Sturm sequences for a spin-1 condensate of seven atoms

Three boson modes hold 7 atoms with n₊ = n₋, and H = Un₀n₊ + δn₊ + g(a₊†a₋†a₀² + h.c.). Enclose the two lowest levels E₀ and E₁ for
  (a) U = 2, δ = −3, g = 1
  (b) U = −1, δ = 1, g = 1
  (c) U = −2, δ = −3, g = 2
  (d) U = −2, δ = −1, g = 1

Bounds are rounded outwards (lower ones down, upper ones up), and square roots are rounded up. Percentages come from the rounded numbers as printed, and are rounded up.

(a) In the states with n₊ = k, for k = 0 to 3, H is tridiagonal, and the squared element from k to k + 1 is cₖ = g²(k + 1)²(7 − 2k)(6 − 2k). The diagonal is d = (0, 7, 6, −3), and c = (42, 80, 54). With √c ≤ (6.5, 9, 7.4), Gershgorin gives E₀ ≥ −10.4. Gaussian elimination writes H − E as a sum of squares, weighted by the pivots q₀ = d₀ − E and qₖ₊₁ = dₖ₊₁ − E − cₖ/qₖ. By Sylvester's law of inertia, as many are negative as there are levels below E. They are exact fractions, shown rounded:
E | pivots (rounded) | levels below E
−9.4 | 9.40, 11.93, 8.70, 0.19 | 0
−9.3 | 9.30, 11.78, 8.51, −0.04 | 1
−3.7 | 3.70, −0.65, 132.52, 0.29 | 1
−3.6 | 3.60, −1.07, 84.60, −0.04 | 2
So −9.4 < E₀ < −9.3 and −3.7 < E₁ < −3.6. E₁ − E₀ is 5.7 to within 1.8%.

(b) The diagonal is d = (0, −4, −4, 0), and c = (42, 80, 54). With √c ≤ (6.5, 9, 7.4), Gershgorin gives E₀ ≥ −20.4.
E | pivots (rounded) | levels below E
−16 | 16.00, 9.38, 3.47, 0.42 | 0
−15.9 | 15.90, 9.26, 3.26, −0.67 | 1
−4.9 | 4.90, −7.67, 11.33, 0.13 | 1
−4.8 | 4.80, −7.95, 10.86, −0.17 | 2
So −16 < E₀ < −15.9 and −4.9 < E₁ < −4.8. E₁ − E₀ is 11.1 to within 1.0%.

(c) The diagonal is d = (0, −13, −18, −15), and c = (168, 320, 216). With √c ≤ (13, 17.9, 14.7), Gershgorin gives E₀ ≥ −50.6.
E | pivots (rounded) | levels below E
−40.4 | 40.40, 23.24, 8.63, 0.38 | 0
−40.3 | 40.30, 23.13, 8.47, −0.21 | 1
−18 | 18.00, −4.33, 73.85, 0.08 | 1
−17.9 | 17.90, −4.49, 71.24, −0.13 | 2
So −40.4 < E₀ < −40.3 and −18 < E₁ < −17.9. E₁ − E₀ is 22.4 to within 0.5%.

(d) The diagonal is d = (0, −11, −14, −9), and c = (42, 80, 54). With √c ≤ (6.5, 9, 7.4), Gershgorin gives E₀ ≥ −30.4.
E | pivots (rounded) | levels below E
−24.4 | 24.40, 11.68, 3.55, 0.19 | 0
−24.3 | 24.30, 11.57, 3.39, −0.65 | 1
−11.5 | 11.50, −3.15, 22.88, 0.14 | 1
−11.4 | 11.40, −3.28, 21.76, −0.08 | 2
So −24.4 < E₀ < −24.3 and −11.5 < E₁ < −11.4. E₁ − E₀ is 12.9 to within 0.8%.